Ground-state bootstrap of a Kerr oscillator and one linear mode with two-photon driving

Bosonic modes a and b have, with no cut-off on the number of quanta,
  H = a†²a² − a†a + 0.25(a†² + a²) + b†b + 0.5(a†b†a + a†ab) − 0.25(a†b† + ab).
Bound its lowest eigenvalue E₀ on both sides.

Bounds, including derived ones, are rounded outwards (lower ones down, upper ones up). Widths, growth factors and percentages come from the printed numbers, and keep two significant digits.

Means are taken in a ground state, averaged over complex conjugation, so they are real. The equations of motion are
  [a, H] = 2a†a² + 0.5b†a + 0.5ab + 0.5a† − a − 0.25b†
  [b, H] = 0.5a†a − 0.25a† + b
Stationarity, ⟨[O, H]⟩ = 0, gives
  O = a: 2⟨a†a²⟩ + 0.5⟨ab⟩ + 0.5⟨b†a⟩ − 0.5⟨a⟩ − 0.25⟨b⟩ = 0
  O = b: 0.5⟨a†a⟩ − 0.25⟨a⟩ + ⟨b⟩ = 0
  O = a²: 4⟨a†a³⟩ + ⟨a²b⟩ + ⟨b†a²⟩ + ⟨a†a⟩ − 0.5⟨b†a⟩ + 0.5 = 0
  O = a†b: −2⟨a†b†a²⟩ + 0.5⟨a†a²⟩ − 0.5⟨b†ab⟩ − 0.5⟨b†²a⟩ − 0.25⟨a²⟩ − 0.5⟨ab⟩ + 2⟨b†a⟩ + 0.25⟨b²⟩ = 0
  O = ab: 2⟨a†a²b⟩ + 0.5⟨a†a²⟩ + 0.5⟨ab²⟩ + 0.5⟨b†ab⟩ − 0.25⟨a†a⟩ + 0.5⟨b†a⟩ − 0.25⟨b†b⟩ + 0.5⟨a⟩ − 0.25 = 0
No operator lowers the ground energy, so ⟨O†[H, O]⟩ ≥ 0:
  O = a: −2⟨a†²a²⟩ − ⟨a†ab⟩ − 0.5⟨a²⟩ + ⟨a†a⟩ + 0.25⟨ab⟩ ≥ 0
  O = a†: 2⟨a†²a²⟩ + ⟨a†ab⟩ + 0.5⟨a²⟩ + 3⟨a†a⟩ − 0.25⟨ab⟩ + ⟨b⟩ − 1 ≥ 0
  O = b: −0.5⟨a†ab⟩ + 0.25⟨ab⟩ − ⟨b†b⟩ ≥ 0
  O = b†: 0.5⟨a†ab⟩ − 0.25⟨ab⟩ + ⟨b†b⟩ + 1 ≥ 0
  O = a†a: −⟨a²⟩ + 0.25⟨ab⟩ ≥ 0
  O = a†b: 2⟨a†²b†a²b⟩ − 0.5⟨a†²a²b⟩ + ⟨a†b†ab²⟩ + 0.25⟨a†a²b⟩ + 0.5⟨b†a²b⟩ + 2⟨a†b†ab⟩ − 0.25⟨b†ab²⟩ − ⟨a†ab⟩ + ⟨b†b²⟩ + 0.5⟨ab⟩ − 2⟨b†b⟩ ≥ 0

For a short certificate, H equals −2.1 + v†Gv, where the positive pivots of G's Gaussian elimination show that it is a sum of squares:
  v = (a², b, a†a, b†, a, a†, 1), G = [0.212, 0, 0, 0, 0.0962, 0, 0.249; 0, 0.987, 0.437, 0, −0.0039, −0.244, 0.1; 0, 0.437, 0.788, 0.063, −0.031, −0.0652, −0.952; 0, 0, 0.063, 0.013, −0.006, 0.0039, −0.1; 0.0962, −0.0039, −0.031, −0.006, 0.0498, 0.001, 0.161; 0, −0.244, −0.0652, 0.0039, 0.001, 0.0662, −0.0958; 0.249, 0.1, −0.952, −0.1, 0.161, −0.0958, 2.0208], pivots ≈ 0.21, 0.99, 0.59, 0.0063, 0.0034, 0.0017, 0.043
So E₀ ≥ −2.1. With squares only, the optimum has ⟨(a†a − 1)(a†a − 2)⟩ = −0.047, which no whole number of quanta allows. Imposing (a†a − 1)(a†a − 2) ≥ 0 and (a†a − 2)(a†a − 3) ≥ 0, chosen near the mean number of quanta that diagonalization gives, closes 1.9% of its distance from the best upper bound found below.

By themselves, squares O†O with O above weight 2 add nothing, since their leading terms can't cancel. They count in the rows that impose both ⟨O†O⟩ ≥ 0 and ⟨O†[H, O]⟩ ≥ 0, which do not use the products. The weights are 1 for a and 2 for b. The table has the least and greatest ⟨H⟩ that the constraints allow, for all O up to a weight, from exactly checked semidefinite duals. The width between them is relative to 0.794, the best upper bound's gain over the best coherent state, whose energy is about −0.831.

constraints | free moments | lower | upper | width | seconds
squares only | 16 | −1.7824 | none | — | 0.02
squares and such products | 16 | −1.7794 | none | — | 0.03
both, weight 2 | 14 | −1.7824 | −0.305 | 1.9 | 0.05
both, weight 3 | 35 | −1.7824 | −0.305 | 1.9 | 0.4
both, weight 4 | 60 | −1.62580 | −1.604 | 0.027 | 1
both, weight 5 | 105 | −1.6253925 | −1.62495 | 5.6×10⁻⁴ | 14
both, weight 6 | 154 | −1.625389344 | −1.625389343 | 1.3×10⁻⁹ | 35

A trial state with 30 oscillator states a mode gives E₀ ≤ −1.625389343. With constraints left out at weight 5, each bound's distance from the opposite end of the best interval, [−1.625389344, −1.625389343], grows by the factor in brackets:

restriction | lower | upper
O above weight 2 only annihilates | −1.783 (×50000) | −0.305 (×3000)
O above weight 2 has at most one creation operator | −1.6295 (×1300) | −1.476 (×340)
no O above weight 2 mixes modes | −1.673 (×15000) | −1.201 (×970)
⟨O†[H, O]⟩ ≥ 0 only to weight 4, stationarity kept | −1.62559 (×64) | −1.6201 (×12)
⟨O†O⟩ only to weight 4 | −1.625405 (×5.0) | −1.6227 (×6.1)

With ⟨H⟩ at most the trial state's energy, the constraints bound other means, beside uncertified values.

mean of | certified at weight 5 | an optimum with squares only
a†a | [1.45632, 1.45637] | 1.57
b†b | [0.85020, 0.85025] | 0.98
a†²a² | [1.02362, 1.02370] | 1.10
a† + a | [−0.97893, −0.97887] | −0.71
a†² + a² | [−0.88858, −0.88854] | −1.15
a†b + b†a | [0.36748, 0.36753] | 0.27
a†b† + ab | [1.71097, 1.71104] | 2.03
a†b†ab | [1.55756, 1.55765] | not fixed

The best coherent state, rounded to a = −0.1 + i and b = −0.6 − 0.3i, gives E₀ ≤ −0.820. On the Fock states |1, 0⟩, |1, 1⟩, |2, 0⟩, |2, 1⟩, |2, 2⟩,
  H = [−1, 0.5, 0, −0.25√2, 0; 0.5, 0, 0, 0, −0.5; 0, 0, 0, 1, 0; −0.25√2, 0, 1, 1, √2; 0, −0.5, 0, √2, 2],
and the vector (1, −0.45, −0.31, 0.42, −0.24) gives E₀ ≤ −1.37. The ratio ⟨a†²a²⟩/⟨a†a⟩² is in [0.4826, 0.4827], so the number distribution is narrower than Poisson's. The covariance of a†a and b†b is positive, in [0.31928, 0.31949].